Density-matrix bounds for the trimethine cyanine cation (C₃H₇N₂⁺) as it twists about C1–N1, (6e, 6o)

The model geometry is planar C2v, with these bond lengths in Å: C1–N1, C3–N2 1.31; C1–C2, C2–C3 1.38; N1–H1, N2–H6 1.01; N1–H2, N2–H7 1.01; C1–H3, C3–H5 1.08; C2–H4 1.08. Angles: C3–C2–C1 122°, N1–C1–C2 124°, H3–C1–C2 119°, H1–N1–C1 121°, H2–N1–C1 122°. Dihedrals: C3–C2–C1–N1 180°, H1–N1–C1–C2 0°. From there the two halves turn rigidly about C1–N1, until the dihedral H1–N1–C1–C2 is θ = 0°, 20°, 40°, 55°, 70°, 80° and 90°. At each point H is the Coulomb Hamiltonian of 6 electrons in the 6 natural orbitals of a singlet CASSCF/6-31G solution, with 16 inner orbitals kept full. This finite model is defined by its integrals in double precision, and its lower bounds say nothing about the continuum.

Orbitals at 0° (main atomic weights):
1: σ(C1–N1); N1 2p 31%, N1 2s 26%, C1 2p 26%
2: σ(C1–N1, N1–H1); N1 2p 59%, H1 1s 26%
3: π(C1–N1); N1 2p 78%, C1 2p 16%
4: π*(C1–N1, C1–C2); C1 2p 46%, N1 2p 18%, non-valence 24%
5: σ*(N1–H1); H1 1s 59%, N1 2p 24%
6: σ*(C1–N1); C1 2p 33%, N1 2p 25%, C1 2s 21%

E(θ) is H's lowest singlet eigenvalue, in millihartree (mEh) from −226.282 hartree. The correlation energy will mean its depth below the restricted Hartree–Fock solution of H that is reached from Φ, the closed-shell determinant of these orbitals with most weight in that state. How do the lower bounds hold up along this path, and do MP2 or coupled cluster fall below them?

Energy bounds are rounded outwards (lower ones down, upper ones up), and MP2, CCSD and CCSD(T) energies towards E. The bounds' gaps, and the percentages that follow, come from the printed numbers.

⟨H⟩ is linear in the one- and two-electron density matrices (the moments), so its minimum under conditions that every state obeys is a lower bound, here certified in interval arithmetic. The minimizing moments are called the optimum. With annihilators a, occupations n = a†a and their total N, ⟨B†B⟩ ≥ 0 for any linear combination B of monomials aa (D), a†a† (Q) or a†a (G). For aaa (T1) or a†aa (T2), the three-electron terms cancel in ⟨B†B + BB†⟩ ≥ 0. The moments are spin-invariant, and obey the sum rules ⟨X(N − 6)⟩ = ⟨XS_z⟩ = 0 for X = 1 or a†a.

Full CI gives the trial state Ψ, which is numerically exact, so the gaps below are the lower bounds' own slack.
θ | natural occupations | weight of Φ | correlation energy | E ≤
0° | 1.98 1.98 1.97 0.03 0.02 0.02 | 0.96 | 78.7 | −78.641
20° | 1.98 1.98 1.97 0.03 0.02 0.02 | 0.97 | 78.1 | −72.927
40° | 1.98 1.98 1.97 0.03 0.02 0.02 | 0.97 | 75.9 | −56.827
55° | 1.98 1.98 1.97 0.03 0.02 0.02 | 0.97 | 72.8 | −40.128
70° | 1.98 1.98 1.98 0.02 0.02 0.02 | 0.97 | 68.6 | −23.295
80° | 1.99 1.98 1.98 0.02 0.02 0.02 | 0.97 | 65.9 | −15.064
90° | 1.99 1.98 1.98 0.02 0.02 0.01 | 0.98 | 64.7 | −11.933

Lower bounds, with each gap as a share of the correlation energy:
θ | DQ | DQG | DQG+T1 | DQG+T1+T2
0° | −389 (394%) | −82.43 (4.8%) | −79.780 (1.4%) | −78.855 (0.27%)
20° | −382 (396%) | −76.67 (4.8%) | −74.047 (1.4%) | −73.138 (0.27%)
40° | −361 (401%) | −60.40 (4.7%) | −57.881 (1.4%) | −57.023 (0.26%)
55° | −337 (408%) | −43.44 (4.5%) | −41.095 (1.3%) | −40.303 (0.24%)
70° | −306 (412%) | −26.22 (4.3%) | −24.151 (1.2%) | −23.438 (0.21%)
80° | −286 (411%) | −17.72 (4.0%) | −15.855 (1.2%) | −15.186 (0.19%)
90° | −277 (410%) | −14.48 (3.9%) | −12.702 (1.2%) | −12.046 (0.17%)
mean seconds | 0.09 | 0.2 | 0.3 | 2.1

Next is the DQG optimum, uncertified. An eigenvalue is the least value of a condition's mean square over B with coefficients of norm 1 (– if above −10⁻⁵).
θ | DQG gap | largest difference from Ψ's occupations | T1 eigenvalue | T2 eigenvalue | gap closed by T1
0° | 3.789 | 0.0029 | −0.0040 | −0.0049 | 70%
20° | 3.743 | 0.0028 | −0.0040 | −0.0049 | 70%
40° | 3.573 | 0.0024 | −0.0039 | −0.0049 | 71%
55° | 3.312 | 0.0021 | −0.0037 | −0.0047 | 71%
70° | 2.925 | 0.0016 | −0.0034 | −0.0043 | 71%
80° | 2.656 | 0.0016 | −0.0032 | −0.0039 | 70%
90° | 2.547 | 0.0015 | −0.0030 | −0.0037 | 70%

At 0°, where the DQG gap is largest in mEh, Ψ has the leading weights |222000⟩ 0.965, |220200⟩ 0.0098, |121101⟩ 0.0054 (digits are occupations of that point's natural orbitals, in order). The DQG optimum violates T2, for example on orbitals 1 [σ(C1–N1)], 2 [σ(C1–N1, N1–H1)], 5 [σ*(N1–H1)] and 6 [σ*(C1–N1)]. Take B₁ = a†₁↓a₆↑a₂↑, B₂ = a†₂↓a₆↑a₂↑ and B₃ = a†₁↓a₅↑a₂↑ (braces are anticommutators).
rounded mean of | Ψ | DQG
{B₁†, B₁} = (1−n₁↓)n₂↑n₆↑ + n₁↓(1−n₂↑)(1−n₆↑) = n₁↓ − n₁↓n₂↑ − n₁↓n₆↑ + n₂↑n₆↑ | 0.0090 | 0.0078
{B₂†, B₂} = n₂↑(1−n₂↓)n₆↑ + (1−n₂↑)n₂↓(1−n₆↑) | 0.0040 | 0.0026
{B₃†, B₃} = (1−n₁↓)n₂↑n₅↑ + n₁↓(1−n₂↑)(1−n₅↑) | 0.0030 | 0.0021
{B₁†, B₂} = −[n₂↑n₆↑ − (1−n₂↑)(1−n₆↑)]a†₂↓a₁↓ = (1 − n₂↑ − n₆↑)a†₂↓a₁↓ | −0.0029 | −0.0027
{B₁†, B₃} = [(1−n₁↓)n₂↑ − n₁↓(1−n₂↑)]a†₆↑a₅↑ = −(n₁↓ − n₂↑)a†₆↑a₅↑ | −0.0034 | −0.0044
{B₂†, B₃} = −[n₂↑ + (1−n₂↑)]a†₁↓a†₆↑a₅↑a₂↓ = −a†₁↓a†₆↑a₅↑a₂↓ | −0.0001 | −0.0013
For B = B₁ + B₂ + B₃, the last column gives ⟨B†B + BB†⟩ = 0.0078 + 0.0026 + 0.0021 − 2×0.0027 − 2×0.0044 − 2×0.0013 = −0.0043, against 0.0032 in Ψ. Alone, this 3×3 block gives E ≥ −82.32, closing 2.9% of the gap.

That optimum also violates T1, for example on orbitals 2 [σ(C1–N1, N1–H1)], 5 [σ*(N1–H1)] and 6 [σ*(C1–N1)]. Take B₁ = a₅↓a₅↑a₂↑ and B₂ = a₆↑a₅↓a₂↑.
rounded mean of | Ψ | DQG
{B₁†, B₁} = n₂↑n₅↑n₅↓ + (1−n₂↑)(1−n₅↑)(1−n₅↓) = 1 − n₂↑ − n₅↑ − n₅↓ + n₂↑n₅↑ + n₂↑n₅↓ + n₅↑n₅↓ | 0.0041 | 0.0031
{B₂†, B₂} = n₂↑n₅↓n₆↑ + (1−n₂↑)(1−n₅↓)(1−n₆↑) | 0.0026 | 0.0011
{B₁†, B₂} = −[n₂↑n₅↓ − (1−n₂↑)(1−n₅↓)]a†₅↑a₆↑ = (1 − n₂↑ − n₅↓)a†₅↑a₆↑ | 0.0030 | 0.0029
In the last column the cross term's size exceeds the Cauchy–Schwarz limit √(0.0031×0.0011) = 0.0018. For B = B₁ − B₂, ⟨B†B + BB†⟩ = 0.0031 + 0.0011 − 2×0.0029 = −0.0016, against 0.0007 in Ψ. Alone, this 2×2 block gives E ≥ −82.37, closing 1.6% of the gap.

At 90°, Ψ has the leading weights |222000⟩ 0.975, |220200⟩ 0.0055, |211110⟩ 0.0040. The DQG optimum violates T1, for example on orbitals 1 [σ(C1–N1)], 2 [N1 2p], 3 [σ(N1–H1)], 4 [σ*(N1–H1)], 5 [outer N1 p] and 6 [σ*(C1–N1)]. Take B₁ = a₅↑a₃↓a₃↑, B₂ = a₄↑a₃↓a₂↑ and B₃ = a₆↓a₂↑a₁↑, with {B₁†, B₃} = 0.
rounded mean of | Ψ | DQG
{B₁†, B₁} = n₃↑n₃↓n₅↑ + (1−n₃↑)(1−n₃↓)(1−n₅↑) = 1 − n₃↑ − n₃↓ − n₅↑ + n₃↑n₃↓ + n₃↑n₅↑ + n₃↓n₅↑ | 0.0116 | 0.0123
{B₂†, B₂} = n₂↑n₃↓n₄↑ + (1−n₂↑)(1−n₃↓)(1−n₄↑) | 0.0039 | 0.0031
{B₃†, B₃} = n₁↑n₂↑n₆↓ + (1−n₁↑)(1−n₂↑)(1−n₆↓) | 0.0023 | 0.0020
{B₁†, B₂} = [n₃↓ + (1−n₃↓)]a†₃↑a†₅↑a₄↑a₂↑ = a†₃↑a†₅↑a₄↑a₂↑ | 0.0062 | 0.0064
{B₂†, B₃} = −[n₂↑ + (1−n₂↑)]a†₃↓a†₄↑a₆↓a₁↑ = −a†₃↓a†₄↑a₆↓a₁↑ | 0.0005 | 0.0018
For B = B₁ − 2B₂ + B₃, the last column gives ⟨B†B + BB†⟩ = 0.0123 + 4×0.0031 + 0.0020 − 4×0.0064 − 4×0.0018 = −0.0061, against 0.0027 in Ψ. Alone, this 3×3 block, the better of two tried, gives E ≥ −14.36, closing 4.7% of the gap.

MP2, CCSD (iterated from the CISD amplitudes) and CCSD(T) are floating-point values for the same H, on the restricted Hartree–Fock solution that Φ relaxes to.
θ | HOMO–LUMO gap (hartree) | MP2 | CCSD | CCSD(T)
0° | 0.92 | −68.0 | −78.27 | −78.37
20° | 0.92 | −62.4 | −72.56 | −72.66
40° | 0.96 | −46.6 | −56.49 | −56.58
55° | 1.02 | −30.3 | −39.84 | −39.91
70° | 1.16 | −13.9 | −23.06 | −23.117
80° | 1.19 | −5.9 | −14.86 | −14.910
90° | 1.19 | −2.8 | −11.740 | −11.790
All the values shown lie above the upper bounds, and so above E.

One point's lower bound and another's upper bound enclose E(90°) − E(0°), which the trial energies put at 66.708.
conditions | at least | at most | width over that
DQG | −14.48 − (−78.641) = 64.161 | −11.933 − (−82.43) = 70.497 | 9.5%
DQG+T1 | −12.702 − (−78.641) = 65.939 | −11.933 − (−79.780) = 67.847 | 2.9%
DQG+T1+T2 | −12.046 − (−78.641) = 66.595 | −11.933 − (−78.855) = 66.922 | 0.49%
DQG proves that 0° is the lowest of these points in this orbital space, whereas DQ cannot rule out 20°, 40°, 55°, 70°, 80° or 90°.